Shooting with a truncated series for a quadratic-plus-quartic potential in four dimensions

(a) A particle in four dimensions has H = −∇² + V with V = r⁴/5 + 9r² (ħ²/2m = 1). E₀ is its lowest energy. Enclose E₀ with a few terms of a Taylor series.
(b) E₀ is its lowest energy with angular momentum ℓ = 1. The rest is as in (a).
(c) E₀ is its lowest energy with angular momentum ℓ = 3. The rest is as in (a).

(a) The ground state has no node, so work among radial states. Here ∇²ψ = ψ″ + 3ψ′/r, with weight r³.

Solve (H − E)Pφ = 0 by a series P = Σcₙrⁿ with c₀ = 1, and cut it off, leaving (H − E)Pφ = Rφ. If P > 0 and R ≥ 0, Barta's inequality gives E₀ ≥ E. If R ≤ 0 up to a first zero of P, then Pφ cut off there is a trial state, and E₀ ≤ E.

With E = 121/10 and φ = e^(−7r²/4), n(n + 2)cₙ = (7n − 121/10)cₙ₋₂ − (13/4)cₙ₋₄ + (1/5)cₙ₋₆. So c₂ = (19/10)/8 = 19/80 and c₄ = (3021/800 − 13/4)/24 = 421/19200. Stopping there,
  P = 421r⁴/19200 + 19r²/80 + 1 > 0
  R = 421r⁸/96000 − 73r⁶/3072 + 16079r⁴/192000 = (421/96000)r⁴(r² − 4)² + 1449r⁶/128000 + 869r⁴/64000 ≥ 0
so E₀ ≥ 121/10 = 12.1.

With E = 61/5 and φ = e^(−3r²/2), n(n + 2)cₙ = (6n − 61/5)cₙ₋₂ + (1/5)cₙ₋₆. So c₂ = (−1/5)/8 = −1/40 and c₄ = (−59/200)/24 = −59/4800. Stopping there,
  P(4) = 1 − 2/5 − 236/75 < 0
  −R = 59r⁸/24000 + r⁶/200 + 2221r⁴/24000 ≥ 0 up to r = 4
so E₀ ≤ 61/5 = 12.2.

So 12.100 ≤ E₀ ≤ 12.200, a gap of 0.82% of the zero-point energy. Numerically (uncertified) E₀ ≈ 12.1303. On the same scale the lower bound misses it by 0.25%, and the upper by 0.57%.

(b) Writing ψ = rYf(r), with Y a spherical harmonic, makes f a radial function in 6 dimensions, with ∇²f = f″ + 5f′/r and weight r⁵.

With E = 73/4 and φ = e^(−7r²/4), n(n + 4)cₙ = (7n − 45/4)cₙ₋₂ − (13/4)cₙ₋₄ + (1/5)cₙ₋₆. So c₂ = (11/4)/12 = 11/48 and c₄ = (737/192 − 13/4)/32 = 113/6144. Stopping there,
  P = 113r⁴/6144 + 11r²/48 + 1 > 0
  R = 113r⁸/30720 − 571r⁶/40960 + 2551r⁴/122880 = (113/30720)r⁴(r² − 2)² + 19r⁶/24576 + 743r⁴/122880 ≥ 0
so E₀ ≥ 73/4 = 18.25.

With E = 183/10 and φ = e^(−3r²/2), n(n + 4)cₙ = (6n − 123/10)cₙ₋₂ + (1/5)cₙ₋₆. So c₂ = (−3/10)/12 = −1/40 and c₄ = (−117/400)/32 = −117/12800. Stopping there,
  P(4) = 1 − 2/5 − 117/50 < 0
  −R = 117r⁸/64000 + r⁶/200 + 2129r⁴/128000 ≥ 0 up to r = 4
so E₀ ≤ 183/10 = 18.3.

So 18.250 ≤ E₀ ≤ 18.300, a gap of 0.27% of the height above the bottom of the well. Numerically (uncertified) E₀ ≈ 18.2588. On the same scale the lower bound misses it by 0.048%, and the upper by 0.23%.

(c) Writing ψ = r³Yf(r), with Y a spherical harmonic, makes f a radial function in 10 dimensions, with ∇²f = f″ + 9f′/r and weight r⁹.

With E = 30 and φ = e^(−3r²/2), n(n + 8)cₙ = (6n − 12)cₙ₋₂ + (1/5)cₙ₋₆. So c₂ = 0/20 = 0 and c₄ = 0/48 = 0. Stopping there,
  P = 1 > 0
  R = r⁴/5 ≥ 0
so E₀ ≥ 30.

With E = 123/4 and φ = e^(−3r²/2), n(n + 8)cₙ = (6n − 51/4)cₙ₋₂ + (1/5)cₙ₋₆. So c₂ = (−3/4)/20 = −3/80 and c₄ = (−27/64)/48 = −9/1024. Stopping there,
  P(4) = 1 − 3/5 − 9/4 < 0
  −R = 9r⁸/5120 + 3r⁶/400 + 89r⁴/20480 ≥ 0 up to r = 4
so E₀ ≤ 123/4 = 30.75.

So 30.00 ≤ E₀ ≤ 30.75, a gap of 2.4% of the height above the bottom of the well. Numerically (uncertified) E₀ ≈ 30.638. On the same scale the lower bound misses it by 2.1%, and the upper by 0.37%.